Handy–Bessis bounds for the potential −1/r + 2r − 2r² + 0.25r³ (three dimensions, ℓ = 0)

A particle in three dimensions has H = p² + V(r), with V = −1/r + 2r − 2r² + 0.25r³ and ħ = 2m = 1. Its angular momentum is ℓ = 0. Bound the lowest level of this sector, E₀.

Bounds, including derived ones, are rounded outwards (lower ones down, upper ones up). Unless stated otherwise, widths come from the printed numbers.

The reduced radial function u obeys −u″ + Uu = Eu, with U = V, and vanishes at the origin like r. The lowest state has no node, so μₜ = ∫rᵗ Gu dr, with G = r, are the moments of a positive measure. For a test function Gh, (H − E)Gh = GR with
  R = −h″ − 2r⁻¹h′ + (0.25r³ − 2r² + 2r − r⁻¹ − E)h.
At E = E₀, ∫GRu dr = 0. Taking h = rᵗ gives
  0.25μₜ₊₃ − 2μₜ₊₂ + 2μₜ₊₁ − Eμₜ − μₜ₋₁ − t(t + 1)μₜ₋₂ = 0
With μ₀ = 1, in terms of E, μ₁, μ₋₁ and μ₂,
  μ₃ = 4E − 8μ₁ + 4μ₋₁ + 8μ₂
  μ₄ = 4 + 32E − 64μ₁ + 4Eμ₁ + 40μ₋₁ + 56μ₂
  μ₅ = 56 + 224E − 444μ₁ + 32Eμ₁ + 288μ₋₁ + 384μ₂ + 4Eμ₂
  μ₆ = 416 + 1536E + 16E² − 2992μ₁ + 192Eμ₁ + 1984μ₋₁ + 16Eμ₋₁ + 2628μ₂ + 64Eμ₂

Their Hankel matrix must be positive, also when weighted by r⁻¹. For instance,
  μ₁μ₃ − μ₂² = 4Eμ₁ − 8μ₁² + 8μ₁μ₂ + 4μ₁μ₋₁ − μ₂² ≥ 0
  μ₂μ₄ − μ₃² = −16E² + 64Eμ₁ + 4μ₂ − 32Eμ₂ − 32Eμ₋₁ − 64μ₁² + 64μ₁μ₂ + 4Eμ₁μ₂ + 64μ₁μ₋₁ − 8μ₂² − 24μ₂μ₋₁ − 16μ₋₁² ≥ 0
Where that fails, some h has R > 0, which the integral above forbids at E₀. At E = −8.4,
  h = r⁵ − 180r³ + 1300r² − 2960r + 2360
  h′ = 5r⁴ − 540r² + 2600r − 2960
  h″ = 20r³ − 1080r + 2600
  R = 0.25r⁸ − 2r⁷ − 43r⁶ + 693.4r⁵ − 3701r⁴ + 7568r³ + 460r² − 19284r + 14984 + 3560r⁻¹
R is positive for r > 0, with minimum 3.9 at r ≈ 4.75. As h > 0 too, the local energy E + R/h exceeds E, and E₀ > −8.4 (Barta).
At E = −7.3,
  h = r⁷ − 20r⁶ + 110r⁵ + 250r⁴ − 4700r³ + 18000r² − 29700r + 19140
  h′ = 7r⁶ − 120r⁵ + 550r⁴ + 1000r³ − 14100r² + 36000r − 29700
  h″ = 42r⁵ − 600r⁴ + 2200r³ + 3000r² − 28200r + 36000
  R = 0.25r¹⁰ − 7r⁹ + 69.5r⁸ − 190.2r⁷ − 1602r⁶ + 15167r⁵ − 50270r⁴ + 62325r³ + 33420r² − 140130r + 61422 + 40260r⁻¹
R is positive for r > 0, with minimum 32 at r ≈ 3.64. Here h changes sign at r ≈ 2.73 and 6.09. Kept only where h < 0, so that hR < 0, the test function is a trial state of energy below E, so E₀ < −7.3.
The table has the best bounds found as more moments are used, each with an exactly checked h. Diagonalization guides the search for E. The interval's width is relative to the first excitation energy in this sector, E₁ − E₀ ≈ 2.39.

moments up to | matrix size | E₀ | width | seconds
r⁴ | 3 | none | — | 0.02
r⁶ | 4 | [−9.4, −0.1] | 3.9 | 0.05
r⁸ | 5 | [−8.25, −4.2] | 1.7 | 0.04
r¹⁰ | 6 | [−8.15, −7.47] | 0.28 | 0.05
r¹² | 7 | [−7.91, −7.60] | 0.13 | 0.06
r¹⁴ | 8 | [−7.88, −7.770] | 0.046 | 0.07
r¹⁶ | 9 | [−7.827, −7.785] | 0.018 | 0.08
r²⁰ | 11 | [−7.8140, −7.8090] | 0.0021 | 0.1
r²⁴ | 13 | [−7.81266, −7.81213] | 2.2×10⁻⁴ | 0.2
r²⁸ | 15 | [−7.812527, −7.812477] | 2.1×10⁻⁵ | 0.2
r³² | 17 | [−7.8125151, −7.8125109] | 1.8×10⁻⁶ | 0.5
r⁴⁰ | 21 | [−7.81251405, −7.81251402] | 1.3×10⁻⁸ | 0.8

With moments up to r¹⁴: leaving out the matrix weighted by r⁻¹ changes the unrounded width by less than 3%. Any positive factor may multiply both the measure and the test function, which changes the recursion. With moments up to r¹⁴, and factors scaled to the diagonalized state's size:

factor | E₀ | width
exp(−0.13r) | [−7.89, −7.779] | 0.046
exp(−0.3r) | [−7.89, −7.775] | 0.048
exp(−r) | [−7.87, −7.71] | 0.067
exp(−0.014r²) | [−7.88, −7.785] | 0.040
exp(−0.03r²) | [−7.87, −7.787] | 0.035
exp(−0.1r²) | [−7.828, −7.777] | 0.021

With the factor exp(−0.1r²),
  R = −h″ + (0.4r − 2r⁻¹)h′ + (0.25r³ − 2.04r² + 2r + 0.6 − r⁻¹ − E)h
  0.25μₜ₊₃ − 2.04μₜ₊₂ + 2μₜ₊₁ + [0.2(2t + 3) − E]μₜ − μₜ₋₁ − t(t + 1)μₜ₋₂ = 0
At E = −7.96,
  h = r⁷ − 10r⁶ − 100r⁵ + 2000r⁴ − 12360r³ + 37680r² − 58170r + 36830
  h′ = 7r⁶ − 60r⁵ − 500r⁴ + 8000r³ − 37080r² + 75360r − 58170
  h″ = 42r⁵ − 300r⁴ − 2000r³ + 24000r² − 74160r + 75360
  R = 0.25r¹⁰ − 4.54r⁹ − 2.6r⁸ + 695.36r⁷ − 7480.6r⁶ + 37532.4r⁵ − 95289.7r⁴ + 83600.7r³ + 133571.6r² − 336903.2r + 147354.8 + 79510r⁻¹
R is positive for r > 0, with minimum 11 at r ≈ 3.53. Also h > 0, so E₀ > −7.96.
At E = −7.2,
  h = r⁷ − 60r⁶ + 1400r⁵ − 10000r⁴ + 17000r³ + 58000r² − 235000r + 229000
  h′ = 7r⁶ − 360r⁵ + 7000r⁴ − 40000r³ + 51000r² + 116000r − 235000
  h″ = 42r⁵ − 1800r⁴ + 28000r³ − 120000r² + 102000r + 116000
  R = 0.25r¹⁰ − 17.04r⁹ + 474.4r⁸ − 5465.4r⁷ + 26837r⁶ − 26456r⁵ − 235950r⁴ + 773650r³ − 255360r² − 1731000r + 1673200 + 241000r⁻¹
R is positive for r > 0, with minimum 100 at r ≈ 3.66. Here h changes sign at r ≈ 2.64 and 6.05, so E₀ < −7.2.

moments up to | E₀ with this factor | width | seconds
r⁴ | ≤ 0.2 | — | 0.03
r⁶ | [−8.5, −2.4] | 2.6 | 0.04
r⁸ | [−8.4, −7.2] | 0.50 | 0.05
r¹⁰ | [−7.92, −7.35] | 0.24 | 0.05
r¹² | [−7.92, −7.773] | 0.062 | 0.06
r¹⁴ | [−7.828, −7.777] | 0.021 | 0.08
r¹⁶ | [−7.821, −7.806] | 0.0063 | 0.09
r²⁰ | [−7.81300, −7.8116] | 5.9×10⁻⁴ | 0.1
r²⁴ | [−7.812538, −7.81243] | 4.5×10⁻⁵ | 0.2
r²⁸ | [−7.8125154, −7.812508] | 3.1×10⁻⁶ | 0.3
r³² | [−7.81251414, −7.81251376] | 1.6×10⁻⁷ | 0.4

Together, these bounds put E₀ in [−7.81251405, −7.81251402].

Perturbation theory about the Coulomb potential −2/r, whose lowest state is r exp(−r), multiplies that state by 1 + h₁ + h₂ + …, with
  h₁ = (48r + 18r² + 22r³ − 3r⁴)/96
  h₂ = (713790r² + 251370r³ + 115815r⁴ + 17388r⁵ + 7280r⁶ − 3900r⁷ + 315r⁸)/645120
Its partial sums, of the terms as rounded, compare with the best bounds on E₀ as follows.

order | energy term | sum | (sum − nearer bound)/(E₁ − E₀)
0 and 1 | −1.125 | −1.125 | 2.8
2 | −3143/512 ≈ −6.139 | −7.264 | 0.23
3 | ≈ −27.955 | −35.219 | −11

Let E* be the lowest level for ℓ = 1. With test functions r² exp(−0.1r²) h,
  R = −h″ + (0.4r − 4r⁻¹)h′ + (0.25r³ − 2.04r² + 2r + 1 − r⁻¹ − E)h
  0.25μₜ₊₃ − 2.04μₜ₊₂ + 2μₜ₊₁ + [0.2(2t + 5) − E]μₜ − μₜ₋₁ − t(t + 3)μₜ₋₂ = 0
  μ₃ = −4 + 4E − 8μ₁ + 4μ₋₁ + 8.16μ₂
  μ₄ = (−17900 + 20400E − 44300μ₁ + 2500Eμ₁ + 30400μ₋₁ + 36616μ₂)/625
  μ₅ = (−2526600 + 3661600E − 7974700μ₁ + 510000Eμ₁ + 5701600μ₋₁ + 6337164μ₂ + 62500Eμ₂)/15625
At E = −7.86,
  h = r⁷ − 10r⁶ − 70r⁵ + 1360r⁴ − 7200r³ + 18000r² − 21900r + 10600
  h′ = 7r⁶ − 60r⁵ − 350r⁴ + 5440r³ − 21600r² + 36000r − 21900
  h″ = 42r⁵ − 300r⁴ − 1400r³ + 16320r² − 43200r + 36000
  R = 0.25r¹⁰ − 4.54r⁹ + 4.9r⁸ + 474.46r⁷ − 4828r⁶ + 21087.8r⁵ − 41759.4r⁴ + 12334r³ + 77576r² − 69994r − 64184 + 77000r⁻¹
R is positive for r > 0, with minimum 30 at r ≈ 3.22. Also h > 0, so E* > −7.86.
At E = −7.4,
  h = r⁷ − 30r⁶ + 340r⁵ − 1730r⁴ + 3100r³ + 4800r² − 25330r + 26240
  h′ = 7r⁶ − 180r⁵ + 1700r⁴ − 6920r³ + 9300r² + 9600r − 25330
  h″ = 42r⁵ − 900r⁴ + 6800r³ − 20760r² + 18600r + 9600
  R = 0.25r¹⁰ − 9.54r⁹ + 148.2r⁸ − 1174.9r⁷ + 4659.2r⁶ − 5088r⁵ − 25944.5r⁴ + 85723.2r³ − 14689.6r² − 231024r + 197746 + 75080r⁻¹
R is positive for r > 0, with minimum 4.4 at r ≈ 4.08. Here h changes sign at r ≈ 2.93 and 6.44, so E* < −7.4.
Moments up to r³² put E* in [−7.71463528, −7.71463509], and E* − E₀ in [0.09787874, 0.09787896].